Moment hierarchy for the spin-1 Heisenberg model on the kagome lattice with bonds across the hexagons, J = (0.6, 1)

Spins 1 sit on the infinite kagome lattice with bonds across the hexagons. Its 2D cell has three sites (A1 to A3), and A2(0,1) is A2 shifted by (0,1) cells. Each cell's nine bonds form two symmetry classes:
class 1, J₁ = 0.6: A1–A2, A1–A2(0,1), A1–A3, A1–A3(−1,1), A2–A3, A2–A3(−1,0) (making a connected net)
class 2, J₂ = 1: A1–A1(1,0), A2–A2(1,−1), A3–A3(0,1) (diameters of the hexagons, making chains)
H = Σ J Sᵢ·Sⱼ counts each bond once, with ħ = 1. Bound the ground-state energy per site, e.

Bounds and proved ranges are rounded outwards (lower ends down, upper ends up), and a tiny safety margin can shift even round values. Gaps and percentages come from the printed numbers.

Let c₁, c₂ be the means of ⟨S·S⟩ over each class. Then e = 1.2 c₁ + c₂. Squares give a first bound. Their four-spin terms cancel by S×S = iS, and an unbonded pair is given its extreme S·S.
Let S be A1's spin, and L₁ the sum over A2, A2(0,1), A3, A3(−1,1) and L₂ the sum over A1(1,0), A1(−1,0). For U = −6.1 S − 0.4 L₁ − 1.9 L₂ + iS×(0.9 L₁ + L₂) and V = 5.8 + S·(0.9 L₁ + L₂),
  0 ≤ U†·U + V² = 108.06 + 24.77 S·L₁ + 42.18 S·L₂ + 1.78 L₁² + 5.12 L₁·L₂ + 5.61 L₂².
On average S·L₁ = 4c₁, S·L₂ = 2c₂, L₁² ≤ 16 + 4c₁, L₁·L₂ ≤ 8 and L₂² ≤ 6, so 106.2 c₁ + 84.36 c₂ ≥ −211.16.
Multiplying by 0.0113 gives e ≥ −2.38611 + R, with the remainder R = −0.00006 c₁ + 0.04674 c₂ (rounded away from zero). Since c₁ ≤ 1 and c₂ ≥ −2, R ≥ −0.09354. So e ≥ −2.4797.

Any state bounds e from above. These repeat a unit along the given cell vectors, perhaps with commuting or disjoint gates on top, so that interval arithmetic can evaluate them on the infinite lattice.
optimized unit | repeated by | e ≤
twelve unentangled spins | (2,0) (0,2) | −1.6 + 10⁻⁶
twelve spins with 36 commuting gates exp(−iθSᶻSᶻ), one a bond, in local axes | (2,0) (0,2) | −1.8222
two 10-site and two 2-site clusters | (2,0) (2,−4) | −1.7442
one 10-site and one 2-site cluster joined by six 2-site gates | (2,0) (0,2) | −1.8319

The matrix ⟨P†Q⟩ over any list of operators is positive semidefinite in every state. A ground state averaged over symmetries keeps its energy, so entries can be equated under translations and 12 point operations, and many vanish or coincide by spin symmetries and time reversal. Optimizing over the remaining entries, or moments, is a semidefinite program, whose dual certificate is verified in interval arithmetic. The list is centred on A1, with 1 included, and reach is the sum of an operator's sites' distances from the centre, in bonds. For example, with A1, A2, A1(1,0) as sites 0 to 2, the matrix's real part, summed over components, includes
P \ Q | S₀ | S₁ | S₂ | iS₀×S₁ | iS₀×S₂
S₀ | 2 | c₁ | c₂ | −c₁ | −c₂
S₁ | c₁ | 2 | ⟨S₁·S₂⟩ | c₁ | 0
S₂ | c₂ | ⟨S₁·S₂⟩ | 2 | 0 | c₂
iS₀×S₁ | −c₁ | c₁ | 0 | 4 − c₁ − ⟨(S₀·S₁)²⟩ | 2⟨S₁·S₂⟩ − Re⟨(S₀·S₁)(S₀·S₂)⟩
iS₀×S₂ | −c₂ | 0 | c₂ | 2⟨S₁·S₂⟩ − Re⟨(S₀·S₁)(S₀·S₂)⟩ | 4 − c₂ − ⟨(S₀·S₂)²⟩

rung | operators added (how many) | moments | e ≥ | relative gap to −1.8319 | uncertified c₁, c₂ | seconds
1 | Sᵢ to reach 1 (7) | 6 | −3.2001 | 75% | −1.00, −2.00 | <0.1
2 | Sᵢ to reach 3 (53) | 47 | −3.2001 | 75% | −1.00, −2.00 | <0.1
3 | Sᵢ·Sⱼ on bonds to reach 5 (100) | 241 | −3.2001 | 75% | −1.00, −2.00 | 0.1
4 | Sᵢ×Sⱼ on bonds to reach 4 (50) | 389 | −2.0325 | 11% | −0.60, −1.31 | 0.4
5 | rank-2 SᵢSⱼ on bonds to reach 4 (50) | 389 | −2.0325 | 11% | −0.60, −1.31 | 0.4
6 | products of spins two steps apart to reach 2 (93) | 1131 | −1.9956 | 8.9% | −0.59, −1.28 | 2
7 | three-spin products to reach 2 (60) | 1356 | −1.9878 | 8.5% | −0.58, −1.29 | 2
8 | Sᵢ to reach 5 (161); Sᵢ·Sⱼ on bonds to reach 10 (406); Sᵢ×Sⱼ on bonds to reach 7 (202); rank-2 SᵢSⱼ on bonds to reach 7 (202); three-spin products to reach 3 (164) | 6811 | −1.9536 | 6.6% | −0.58, −1.26 | 130
Rank 2 is the symmetric traceless part of the tensor product, and pairs two steps apart get all three products. Three-spin products live on connected triples, as Sᵢ(Sⱼ·Sₖ) and Sᵢ·(Sⱼ×Sₖ). The levels of a two-arm star require 2c₂ ≥ −3, but rungs 1, 2 and 3 have −4.00, −4.00 and −4.00. Rung 4 has −2.62.

Starting from rung 7's −1.9878, each group of operators is either dropped or extended by one shell, and the extensions' gains were used to choose rung 8:
operators | e ≥ if dropped | next reach (how many) | moments | e ≥ if extended
Sᵢ | −2.0989 | 4 (99) | 1872 | −1.9781
Sᵢ·Sⱼ on bonds | −2.0147 | 6 (116) | 1434 | −1.9878
Sᵢ×Sⱼ on bonds | −2.0780 | 5 (100) | 1904 | −1.9775
rank-2 SᵢSⱼ on bonds | −1.9878 | 5 (100) | 1904 | −1.9878
products of spins two steps apart | −2.0162 | 3 (189) | 1809 | −1.9857
three-spin products | −1.9956 | 3 (164) | 2400 | −1.9800
Dropping Sᵢ costs most, 0.1111 or 71% of that rung's gap. Of the extensions that were run, that of Sᵢ×Sⱼ on bonds gains most, 0.0103 or 6.6% of that rung's gap.

Rung 8 raises the −2.4797 worked out above to −1.9536, with a separate certificate that isn't printed. So −1.9536 ≤ e ≤ −1.8319, which is 0.2319 to 0.3536 below the unentangled state's −1.6. Diagonalizing 9 sites with periods (1,1) (1,−2) gives an uncertified −1.4811, which the upper bound rules out for the infinite lattice. Minimizing and maximizing a mean under rung 7 and e ≤ −1.8319 bounds it too.
symmetry-averaged mean | rung 8, uncertified | best trial state | proved range
c₁ | −0.575 | −0.482 | −0.711 to −0.344
c₂ | −1.263 | −1.254 | −1.419 to −0.978
S·S on A1–A2(1,0) (2 steps) | 0.490 | not run | 0.268 to 0.698
S·S on A1–A1(0,1) (2 steps) | 0.001 | not run | −0.233 to 0.192
S·S on A1–A2(0,−1) (3 steps) | −0.393 | not run | −0.734 to 0.280
S·S on A1–A1(1,1) (3 steps) | 0.005 | not run | −0.504 to 0.605
S·S on A1–A1(0,2) (4 steps) | 0.766 | not run | not run

At other values of J₁, rung 7 and a state with commuting gates, its repeating unit and angles chosen afresh for each row, give these bounds, beside the rung's uncertified means:
J₁ | e ≥ | e ≤ | relative gap | c₁ | c₂ | S·S on A1–A2(1,0)
0 | −1.4465 | −1.2789 | 13% | 0.00 | −1.45 | 0.00
0.2 | −1.5659 | −1.4407 | 8.7% | −0.44 | −1.39 | 0.41
0.4 | −1.7631 | −1.6238 | 8.6% | −0.53 | −1.34 | 0.47
0.8 | −2.2286 | −2.0314 | 9.7% | −0.62 | −1.24 | 0.51
1 | −2.4803 | −2.2483 | 10% | −0.64 | −1.20 | 0.51
1.4 | −3.0055 | −2.6978 | 11% | −0.67 | −1.13 | 0.51